Intermediate Hamiltonians for a sum of two powers

In the continuum in three dimensions, H = −∇² + V(r) (ħ = 1, mass ½), with V(r) = r² + √r. Bound the lowest level E with ℓ = 0 and with ℓ = 1, by splitting off a solvable harmonic Hamiltonian H₀ and projecting the rest on N functions. Errors, in brackets, are relative to the kinetic energy.

Bounds are rounded outwards (lower ones down, upper ones up). Errors come from the printed numbers.

Write H = H₀ + W with W > 0. By Cauchy–Schwarz, W ≥ Σ|i⟩(B⁻¹)ᵢⱼ⟨j| for any N functions, where Bᵢⱼ = ⟨i|1/W|j⟩. Bazley takes H₀'s lowest eigenstates, so the levels are bounded below by those of an N×N matrix, but capped at the first level of H₀ that is left out. Ritz's upper bound uses ⟨i|W|j⟩ in place of B⁻¹. Integrals and eigenvalues are enclosed in interval arithmetic, and errors are measured from the middle of a validated node count's interval. The tables give that matrix's lowest eigenvalue, the cap, and the resulting bounds.

For ℓ = 0, 4.0253462 < E < 4.0253464, with a kinetic energy near 1.63, and the next level is between 8.246754 and 8.246755, with a kinetic energy near 3.66. The base potential r² leaves W = √r. H₀'s levels begin 3, 7 and 11, and its first two reduced radial functions are r e^(−r²/2) and (1 − 2r²/3)r e^(−r²/2). In the first, ⟨1/W⟩ ≈ 1.022766, whose inverse 0.977741 replaces ⟨W⟩ ≈ 1.03705. For N = 2, with normalized functions, B ≈ [[1.022766, 0.2087712], [0.2087712, 0.8949200]] and B⁻¹ ≈ [[1.02663, −0.239497], [−0.239497, 1.17329]].
N | matrix's lowest | cap | lower | Ritz | lower, next level
1 | 3.9777 | 7 | 3.977 (3.0%) | 4.038 (0.78%) | 7.00 (34%)
2 | 4.0128 | 11 | 4.012 (0.82%) | 4.0265 (0.071%) | 8.187 (1.6%)
3 | 4.01999 | 15 | 4.0199 (0.33%) | 4.02562 (0.017%) | 8.229 (0.49%)
4 | 4.02237 | 19 | 4.0223 (0.19%) | 4.025444 (0.0060%) | 8.2393 (0.20%)
6 | 4.02401 | 27 | 4.0240 (0.083%) | 4.025372 (0.0016%) | 8.2441 (0.073%)

Lowering the base to r² − 6 makes W more nearly constant, but lowers the caps. In its lowest state, ⟨1/W⟩ ≈ 0.1422579, whose inverse 7.02949 replaces ⟨W⟩ ≈ 7.03705. For N = 2, with normalized functions, B ≈ [[0.14225786, 0.0042258863], [0.0042258863, 0.13820534]] and B⁻¹ ≈ [[7.035879, −0.2151351], [−0.2151351, 7.242189]].
N | matrix's lowest | cap | lower | Ritz | lower, next level
1 | 4.02949 | 1 | 1.00 (186%) | 4.038 (0.78%) | 1.00 (198%)
2 | 4.024904 | 5 | 4.02490 (0.027%) | 4.0265 (0.071%) | 5.00 (89%)
3 | 4.025022 | 9 | 4.02502 (0.020%) | 4.02562 (0.017%) | 8.24616 (0.016%)
4 | 4.025142 | 13 | 4.02514 (0.013%) | 4.025444 (0.0060%) | 8.24630 (0.012%)
6 | 4.0252496 | 21 | 4.025249 (0.0060%) | 4.025372 (0.0016%) | 8.24656 (0.0053%)
The cap sets the lower bound on E at N = 1.
The lowered base gives the better lower bound on E at N = 2, 3, 4 and 6.

For ℓ = 1, 6.20046648 < E < 6.20046650, with a kinetic energy near 2.65, and the next level is between 10.354772 and 10.354773, with a kinetic energy near 4.67. With the base r², H₀'s levels begin 5, 9 and 13, and its first two reduced radial functions are r²e^(−r²/2) and (1 − 2r²/5)r²e^(−r²/2). In the first, ⟨1/W⟩ ≈ 0.852305, whose inverse 1.17329 replaces ⟨W⟩ ≈ 1.20989. For N = 2, with normalized functions, B ≈ [[0.852305, 0.134761], [0.134761, 0.788382]] and B⁻¹ ≈ [[1.20588, −0.206125], [−0.206125, 1.30365]].
N | matrix's lowest | cap | lower | Ritz | lower, next level
1 | 6.1733 | 9 | 6.173 (1.0%) | 6.2099 (0.36%) | 9.00 (29%)
2 | 6.19554 | 13 | 6.1955 (0.19%) | 6.20110 (0.024%) | 10.313 (0.89%)
3 | 6.19893 | 17 | 6.1989 (0.059%) | 6.20058 (0.0043%) | 10.3459 (0.19%)
4 | 6.1997999 | 21 | 6.19979 (0.026%) | 6.200500 (0.0013%) | 10.3518 (0.064%)
6 | 6.20025999 | 29 | 6.20025 (0.0082%) | 6.2004725 (0.00023%) | 10.35404 (0.016%)

Lowering the base to r² − 6 makes W more nearly constant, but lowers the caps. In its lowest state, ⟨1/W⟩ ≈ 0.13880744, whose inverse 7.20422 replaces ⟨W⟩ ≈ 7.20989. For N = 2, with normalized functions, B ≈ [[0.1388074, 0.003654158], [0.003654158, 0.1361148]] and B⁻¹ ≈ [[7.20932, −0.193543], [−0.193543, 7.35194]].
N | matrix's lowest | cap | lower | Ritz | lower, next level
1 | 6.20422 | 3 | 3.00 (121%) | 6.2099 (0.36%) | 3.00 (157%)
2 | 6.200297 | 7 | 6.20029 (0.0067%) | 6.20110 (0.024%) | 7.00 (72%)
3 | 6.200355 | 11 | 6.20035 (0.0044%) | 6.20058 (0.0043%) | 10.35447 (0.0065%)
4 | 6.2004091 | 15 | 6.200409 (0.0022%) | 6.200500 (0.0013%) | 10.35455 (0.0048%)
6 | 6.200446996 | 23 | 6.200446 (0.00077%) | 6.2004725 (0.00023%) | 10.354705 (0.0014%)
The cap sets the lower bound on E at N = 1.
The lowered base gives the better lower bound on E at N = 2, 3, 4 and 6.